Pairing of 61 active electrons in shells of a spherical metal cluster: quasi-spin bounds

Above eleven frozen levels, the model keeps four levels (1i, 3p, 1j, 2g) at ε = 0, 0.8, 2.5, 2.6 (in model units), with room for 13, 3, 15, 9 time-reversed pairs. Of the 61 electrons, one in 3p stays unpaired (seniority 1), and its fixed energy 0.8 is left out. With p_j pairs in level j, and S₊ = Σ S_j₊ creating a pair in any state,
H = 1.6 p₂ + 5 p₃ + 5.2 p₄ − G S₊S₋, G = 0.2.
Bound the lowest energy E in this sector.

Bounds are rounded outwards (lower ones down, upper ones up), and the terms that go into them to the safe side. Gaps come from the printed numbers, unless stated otherwise.

Blocking leaves Ω = 13, 2, 15, 9 places for 30 pairs. The levels are quasi-spins 13/2, 1, 15/2, 9/2, with S_j₊S_j₋ = p_j(Ω_j − p_j + 1). The Fermi sea p = (13, 2, 15, 0) gives E ≤ 78.2 − 0.2·(13·1 + 2·1 + 15·1) = 72.2. The total quasi-spin is ≤ 39/2, so its Casimir gives S₊S₋ ≤ 30·10 = 300 and E ≥ 78.2 − 0.2·300 = 18.2. The state φ that attains 300 fills each level to 10/13, and has energy (10/13)·125 − 60 ≤ 36.2.

Schur complement. The state φ draws 30 of 39 places without replacement, so its energy variance is (30·9/38)·[623.48/39 − (125/39)²] ≤ 40.6. Orthogonal to φ the quasi-spin is ≤ 37/2, so S₊S₋ ≤ 29·9 and H ≥ 78.2 − 0.2·261 = 26. With φ's energy rounded down, the lower root of (36.15 − E)(26 − E) = 40.6 gives E ≥ 22.9.

Cauchy–Schwarz. Here the hole ordering S₊S₋ = S₋S₊ + 21 does better. With weights w = 0.26, 0.06, 0.41, 0.27 of sum 1, S₋S₊ ≤ Σ S_j₋S_j₊/w_j, so H ≥ Σ f_j(p_j) − 4.2 with convex f_j:
f₁ = −(0.2/0.26)(p + 1)(13 − p), increments −8.5, −6.9, −5.4, −3.8, …, 10.0
f₂ = 1.6 p − (0.2/0.06)(p + 1)(2 − p), increments 1.6, 8.3
f₃ = 5 p − (0.2/0.41)(p + 1)(15 − p), increments −1.3, −0.4, 0.6, 1.6, …, 12.3
f₄ = 5.2 p − (0.2/0.27)(p + 1)(9 − p), increments 0.01, 1.5, 3.0, 4.5, …, 11.9
The 30 smallest increments end at 8.4 (next: 8.5) and give p = (11, 2, 11, 6), so E ≥ −18.47 + 3.2 + 31.58 + 15.64 − 4.2 ≥ 27.75.

Barta. No off-diagonal element of H is positive, so E is at least the least local energy Hψ/ψ of any ψ > 0. With the amplitude Π x_j^p_j on each placement of the 30 pairs, Hψ/ψ = Σ 2ε_j p_j − G[30 + (Σ p_j/x_j)(Σ (Ω_j − p_j) x_j)]. For x = 1, 0.865, 0.569, 0.552, the five lowest of the 136 fillings p and the highest are
(13, 2, 15, 0): 78.2 − 0.2·(30 + 41.675·4.968) ≥ 30.79
(13, 2, 14, 1): 78.4 − 0.2·(30 + 41.729·4.985) ≥ 30.79
(13, 2, 13, 2): 78.6 − 0.2·(30 + 41.783·5.002) ≥ 30.80
(13, 2, 12, 3): 78.8 − 0.2·(30 + 41.837·5.019) ≥ 30.80
(13, 2, 11, 4): 79 − 0.2·(30 + 41.891·5.036) ≥ 30.80
(8, 2, 15, 5): 104.2 − 0.2·(30 + 45.733·7.208) ≥ 32.27
So E ≥ 30.79.

Two-level pieces. Write H as a sum of three pieces, each with one step of the spectrum and a share of G, so that E is at least the sum of their minima. With q pairs above level k, a piece is tridiagonal in q, for two quasi-spins that Perron–Frobenius makes maximal.
k | piece | quasi-spins | q | lowest ≥
1 | 1.6 q − 0.058 S₊S₋ | 13/2, 13 | 17 to 26 | 13.089
2 | 3.4 q − 0.134 S₊S₋ | 15/2, 12 | 15 to 24 | 19.260
3 | 0.2 q − 0.008 S₊S₋ | 15, 9/2 | 0 to 9 | −1.207
Summing all three, E ≥ 31.142.

The projected BCS state (S₁₊ + 0.85 S₂₊ + 0.55 S₃₊ + 0.53 S₄₊)³⁰|blocked⟩/30! has a squared norm of about 0.0596, the t³⁰ coefficient of (1 + t)¹³ (1 + 0.7225 t)² (1 + 0.3025 t)¹⁵ (1 + 0.2809 t)⁹. It has ⟨p⟩ ≈ 11.6, 1.71, 10.5, 6.18 and, from unrounded values, Σ 2ε_j⟨p_j⟩ ≤ 87.617 and ⟨S₊S₋⟩ ≥ 280.3958, so E ≤ 87.617 − 0.2·280.3958 ≤ 31.538. Barta's least and greatest local energies Hψ/ψ for a converged ψ > 0 (136 components, 20 ms) give 31.536 ≤ E ≤ 31.537, with ⟨p⟩ ≈ 11.6, 1.70, 10.5, 6.20. That upper bound is a gain of 40.663 on the sea, of which this projected state misses 0.0025%.

The column G = 0.2 gives the gap from each lower bound above to 31.537, as a share of that gain. The other two use their own gains, and retuned, unrounded bounds.
method | G = 0.05 | G = 0.2 | G = 0.8 | time
Casimir | 97% | 33% | 8.4% | <1 ms
Schur | 102% | 21% | 0.65% | <1 ms
Cauchy–Schwarz | 7.8% | 9.3% | 8.6% | 0.1 s
Barta | 5.0% | 1.8% | 0.15% | 30 ms
two-level pieces | 9.6% | 0.97% | 0.056% | 30 ms